A moment hierarchy for spins 5/2 on a square antiprism

All 8 sites have spin s = 5/2. H = Σ J Sᵢ·Sⱼ over 16 bonds:
J = 2 on 1–5, 1–6, 2–6, 2–7, 3–7, 3–8, 4–5, 4–8
J = 1 on 1–2, 1–4, 2–3, 3–4, 5–6, 5–8, 6–7, 7–8
It has 1,679,616 states and 16 site symmetries. Enclose its ground-state energy E₀.

Bounds are rounded outwards (lower ones down, upper ones up), and μ is rounded up. Gaps and percentages come from the printed bounds.

Luttinger–Tisza. The matrix J has det(x − J) = (x + 2)³(x − 6)(x² − 8)². Its lowest eigenvalue is about −2.8284 (2-fold), so J + μ ⪰ 0 for μ = 2.829. Then H + ½Σ μSᵢ² is a sum of squares, and E₀ ≥ −½Σ μ s(s+1) = −½(8×2.829×8.75) ≥ −99.015. With s² instead, unentangled states have ⟨H⟩ ≥ −70.725.

Or split H into solvable pieces and their symmetry images, and add up the minima. S(A) sums the spins on the sites A:
  0.5 S(1,2,6)² ≥ 0.5×(1/2)×(3/2) = 0.375 [8 images]
Pairs in several pieces get their full J: 2×1 = 2 on 1–5 (and pairs equivalent by symmetry). Subtract the squares' s(s+1) terms, 12×8.75 = 105. So E₀ ≥ 8×0.375 − 105 = −102.

From above, couple spins of sizes a and b to c (a ⊗ b → c), step by step. In a coupled state Sᵢ acts as gᵢS(A) (projection theorem), with g = 1 at first. Joining A to B adds the energy K times the product S(A)·S(B), where K = Σ J gᵢgⱼ over the bonds between them:
  Align S(1,4) to 5: g = 1/2, inner bonds 1×6.25 = 6.25.
  Align S(2,8) to 5: g = 1/2.
  Align S(3,6) to 5: g = 1/2.
  S(1,4) with S₅, 5 ⊗ 5/2 → 5/2: product (8.75 − 30 − 8.75)/2 = −15, K = 2×2×(1/2) = 2, energy −30; g scales by (30 − 15)/8.75 = 12/7 and −5/7.
  S(1,4,5) with S₇, 5/2 ⊗ 5/2 → 5: product (30 − 8.75 − 8.75)/2 = 6.25, K = 0, energy 0; g scales by 1/2 and 1/2.
  S(2,8) with S(3,6), 5 ⊗ 5 → 5: product (30 − 30 − 30)/2 = −15, K = 1×(1/2)×(1/2) + 2×2×(1/2)×(1/2) = 1.25, energy −18.75; g scales by 1/2 and 1/2.
  S(1,4,5,7) with S(2,3,6,8), 5 ⊗ 5 → 0: product (0 − 30 − 30)/2 = −30, K = 2×1×(1/4)×(3/7) + 2×2×(1/4)×(3/7) + 2×1×(−5/14)×(1/4) + 2×2×(1/4)×(1/2) + 2×1×(1/4)×(1/2) = 17/14, energy −255/7.
So E₀ ≤ 6.25 − 30 − 18.75 − 255/7 = −1105/14, with S = 0.

Matrix-product states of spin 0 keeping 10, 30, 100 and 139 multiplets (2 s) certify E₀ ≤ −86.795, −87.355, −87.364 and −87.364. From below, minimize ⟨H⟩ over moments that obey ⟨O†O⟩ ≥ 0 for O in a growing span of operators, and two commutator conditions that any ground state meets. Quadratics are Sᵢ·Sⱼ, Sᵢ×Sⱼ and the symmetric traceless tensors SᵢᵃSⱼᵇ (also with i = j). Gaps are relative to the best trial energy, −87.364:
  the identity and the 8 spins, which is Luttinger–Tisza with the best μ (4 moments, <0.1 s): E₀ ≥ −98.995, gap 13%
  + quadratics on the 16 bonds (37 moments, <0.1 s): E₀ ≥ −89.359, gap 2.3%
  + quadratics on all 28 pairs (42 moments, 0.1 s): E₀ ≥ −88.679, gap 1.5%
  + ⟨[H, Sᵢ·Sⱼ×Sₖ]⟩ = 0 (42 moments, <0.1 s): E₀ ≥ −88.655, gap 1.5%
  + ⟨[O†, [H, O]]⟩ ≥ 0 (42 moments, 0.3 s): E₀ ≥ −88.365, gap 1.1%
  + Sᵢ(Sⱼ·Sₖ) and Sᵢ·Sⱼ×Sₖ on connected sites (258 moments, 0.7 s): E₀ ≥ −87.512, gap 0.17%
So −10.9390 ≤ E₀/8 ≤ −10.9205. Entanglement gains at least −70.725 + 87.364 = 16.639, and the enclosure's width, 0.148, is 0.89% of that.

The quadratics gain 10.316 in reaching −88.679. That bound falls to −89.681 (10% of the gain lost) without Sᵢ·Sⱼ, falls to −96.892 (80% of the gain lost) without Sᵢ×Sⱼ and falls to −88.742 (under 1% of the gain lost) without the tensors.

Uncertified mean ⟨Sᵢ·Sⱼ⟩ in the last relaxation (trial state in brackets):
  distance 1: −0.07 (−0.11) on 8 pairs like 1–2, −5.44 (−5.40) on 8 pairs like 1–5
  distance 2: −5.10 (−5.16) on 4 pairs like 1–3, 3.68 (3.72) on 8 pairs like 1–7
The pieces' gap of 17% arises as the trial state's unrounded correlations give 0.5 S(1,2,6)² ≈ 2.2 against 0.375.

With ⟨H⟩ at most the trial energy, quadratics and commutators certify that in any ground state ⟨Sᵢ·Sⱼ⟩, averaged over the 8 pairs like 1–2, is in [−0.53, 0.56], which leaves its sign open. Likewise S(S+1) ≤ 2, so the total spin is at most 1.